Quantum bond vibrations in cyclopentadienyl, C₅H₅

In a Su–Schrieffer–Heeger model without Coulomb terms, 5 π electrons in all, each of spin ½, move on 5 carbon atoms, bonded along 1–2–3–4–5–1. The one-electron matrix h has −t on each of the 5 bonds, and each t is the coordinate of its own untruncated oscillator, with the potential (t − 1)²/κ and the quantum ω. In units of an unstrained bond's hopping, κ = 0.5 and ω = 0.2. Enclose the ground energy E, counted from the free oscillators' zero-point energy.

Bounds are rounded outwards (lower ones down, upper ones up), and both terms of a bond's energy are rounded so as to lower it. The tables' gaps come from the printed numbers.

At t = 1, det(x + h) = (x − 2)(x² + x − 1)². The occupied Hückel levels are −2.000, −0.618, −0.618, the last singly, which give −5.854. A Lewis structure that doubles 1–5, 3–4, at t = 1.5, gives E ≤ −2·2.5 = −5.

At any geometry the electrons' energy is at least −tr|X|, with X = h − μ, and tr|X| ≤ tr(A + XA⁻¹X)/2 for every matrix A > 0. That is quadratic in the t's, so H lies above a set of softened harmonic oscillators. For μ = 0 and a diagonal A, each atom adds −A/2. A bond gains −ct², with c the mean of 1/A on its two atoms, and its ground energy is −c/(1 − κc) + (ω/2)(√(1 − κc) − 1).
A = 1.9, as in McClelland's bound, gives E ≥ −5·0.95 − 5(0.7143 + 0.0142) = −8.3925.

From above, relaxing the bonds to t = 1 + κp, with p the bond order, moves the levels to −2.59, −0.92, −0.68, at an elastic cost of 0.924. From the unrounded levels, that determinant gives E ≤ −6.769, and mixing in states with one phonon and one electron–hole pair gives E ≤ −6.812 (30 ms). The tables give upper minus lower bound relative to the upper bound's gain over Hückel, here 0.958. The choice A = |X|, with μ at the Fermi level, makes the inequality exact at one geometry, but here μ lies on the half-filled level, so |X| is singular. The first row is worked above, and the last bound is a separate certificate with a full matrix A.
A | E ≥ | gap
a number | −8.3925 | 165%
optimized (9 ms) | −7.223 | 43%

The optimized A leaves frequencies of 0.34, 0.34, 0.69, 0.69, 0.84 times ω. Against the determinant it loses 0.454, 54% of that in the potential's minimum and 46% in zero-point energy, while the phonon admixture gains 0.043. Uncertified:
bonds | relaxed t | mean t in the lower bound
1–2, 2–3 | 1.26 | 1.29
1–5, 3–4 | 1.39 | 1.29
4–5 | 1.17 | 1.29

one change | range of relaxed t | E ≥, optimized A | E ≤ | gap
ω = 0.03 | as above | −7.019 | −6.778 | 26%
ω = 0.3 | as above | −7.321 | −6.826 | 51%
ω = 0.5 | as above | −7.489 | −6.848 | 64%
ω = 1 | as above | −7.824 | −6.889 | 90%
κ = 0.1 | 1.04 to 1.08 | −6.220 | −6.049 | 88%
κ = 0.2 | 1.07 to 1.15 | −6.486 | −6.241 | 63%
κ = 0.3 | 1.11 to 1.23 | −6.737 | −6.432 | 53%
κ = 1.2 | 1.36 to 1.96 | −8.887 | −8.140 | 33%
κ = 1.5 | 1.42 to 2.21 | −9.600 | −8.711 | 31%